The order of the low levels of BeLiH⁶⁺ (line, R = 0.6 bohr)

Two electrons move in the continuum around fixed nuclei: Be, H and Li lie on a line in that order, with spacing R, where R = 0.6. In atomic units Ĥ = h₁ + h₂ + 1/r₁₂, with h = −∇²/2 − 4/r_Be − 1/r_H − 3/r_Li. Energies omit the nuclear repulsion, 3/0.6 + 4/0.6 + 12/1.2 ≈ 21.667. The point group is C∞v, of whose rotations about the z axis only multiples of 45° are used to sort the states. Levels are numbered 1¹Σ⁺, 2¹Σ⁺, … in each sector. How much of their order can be proved?

Bounds are rounded outwards (lower ones down, upper ones up). Gaps come from the printed numbers.

The states of h below −2.66 are counted by the eigenvalues above 1 of its Birman–Schwinger kernel. Expanding that in 1518 Sturmians, with a bound on the rest, shows that eigenvalue number 14 is at most 0.975, so there are only 13: 5×σ + 3×π + δ. Gaussian orbitals |i⟩ approximate those, and 4×σ + 2×π more allow for correlation. Bounds on their residuals prove h ≥ Σ eᵢ|i⟩⟨i| − 2.66(1 − P), where P projects on all 21. These are the main ones used below, with their radius about the centre of charge, their mean inverse distance from each kind of centre (which shows where they sit) and their e:

orbital | √⟨r²⟩ | ⟨1/r_Be⟩ | ⟨1/r_H⟩ | ⟨1/r_Li⟩ | e
1σ | 0.617 | 3.76 | 1.90 | 0.99 | −12.379
2σ | 0.765 | 1.29 | 1.79 | 2.93 | −9.427
1π | 1.02 | 1.16 | 1.23 | 0.97 | −5.430
3σ | 1.01 | 1.38 | 1.66 | 1.48 | −5.024
4σ | 1.4 | 1.13 | 0.88 | 0.75 | −4.435
5σ | 1.7 | 0.74 | 0.77 | 0.91 | −3.638

Without repulsion a configuration has its bare energy, the sum of its e. A state with an electron outside P is only known to lie above −12.379 − 2.66 = −15.039, a ceiling on every bound from these orbitals. Bazley's projection restores part of the repulsion: by Cauchy–Schwarz, 1/r₁₂ is at least the operator that is (Q r₁₂ Q)⁻¹ on a set Q of configurations and 0 elsewhere, so that replacement lowers every level. Here Q holds all 441 products, and the true Ĥ in the same space gives upper bounds (8.6 s). Each gap is relative to the level's distance below the one-electron ion at −12.377.

level | leading configuration (uncertified) | its bare energy | lower | upper | gap
1¹Σ⁺ | (1σ)² 94% | −12.379 − 12.379 = −24.758 | −22.778 | −22.614 | 1.6%
1³Σ⁺ | 1σ 2σ over 99% | −12.379 − 9.427 = −21.806 | −20.867 | −20.854 | 0.15%
2¹Σ⁺ | 1σ 2σ 93% | −12.379 − 9.427 = −21.806 | −20.501 | −20.396 | 1.3%
3¹Σ⁺ | (2σ)² 96% | −9.427 − 9.427 = −18.854 | −17.236 | −17.092 | 3.1%
1³Π | 1σ 1π 98% | −12.379 − 5.430 = −17.809 | −16.829 | −16.801 | 0.63%
1¹Π | 1σ 1π 96% | −12.379 − 5.430 = −17.809 | −16.722 | −16.658 | 1.5%
2³Σ⁺ | 1σ 3σ 98% | −12.379 − 5.024 = −17.403 | −16.383 | −16.330 | 1.3%
4¹Σ⁺ | 1σ 3σ 86% | −12.379 − 5.024 = −17.403 | −16.187 | −16.040 | 4.0%
3³Σ⁺ | 1σ 4σ 98% | −12.379 − 4.435 = −16.814 | −16.002 | −15.971 | 0.86%
5¹Σ⁺ | 1σ 4σ 82% | −12.379 − 4.435 = −16.814 | −15.912 | −15.820 | 2.7%
4³Σ⁺ | 1σ 5σ 97% | −12.379 − 3.638 = −16.017 | −15.377 | −15.347 | 1.0%

The same calculation puts every other level at −15.339 or above, so exactly 5·1 + 1·2 + 4·3 + 1·6 = 25 states lie lower, counting each level's spin and spatial degeneracy. The proved order is 1¹Σ⁺ < 1³Σ⁺ < 2¹Σ⁺ < 3¹Σ⁺ < 1³Π < 1¹Π < 2³Σ⁺ < 4¹Σ⁺ < 3³Σ⁺ < 5¹Σ⁺ < 4³Σ⁺.

Separate Temple–Lehmann bounds with correlated Gaussians narrow 1¹Σ⁺ to [−22.624019, −22.623898], 1³Σ⁺ to [−20.8552257, −20.8551637] and 1³Π to [−16.805483, −16.804626].

Where one configuration makes up at least half of both a triplet and a singlet of the same symmetry, the best of these enclosures test Hund's rule. The means are those of the pure configuration in each spin:

configuration | levels | ⟨r₁₂⟩ | ⟨1/r₁₂⟩ | singlet − triplet | lower level
1σ 2σ | 1³Σ⁺, 2¹Σ⁺ | 1.16, 0.992 | 0.964, 1.40 | [0.3541637, 0.4592257] | triplet
1σ 1π | 1³Π, 1¹Π | 1.13, 1.04 | 1.05, 1.25 | [0.082626, 0.147483] | triplet
1σ 3σ | 2³Σ⁺, 4¹Σ⁺ | 1.13, 1.05 | 1.10, 1.43 | [0.143, 0.343] | triplet
1σ 4σ | 3³Σ⁺, 5¹Σ⁺ | 1.34, 1.32 | 0.865, 1.03 | [0.059, 0.182] | triplet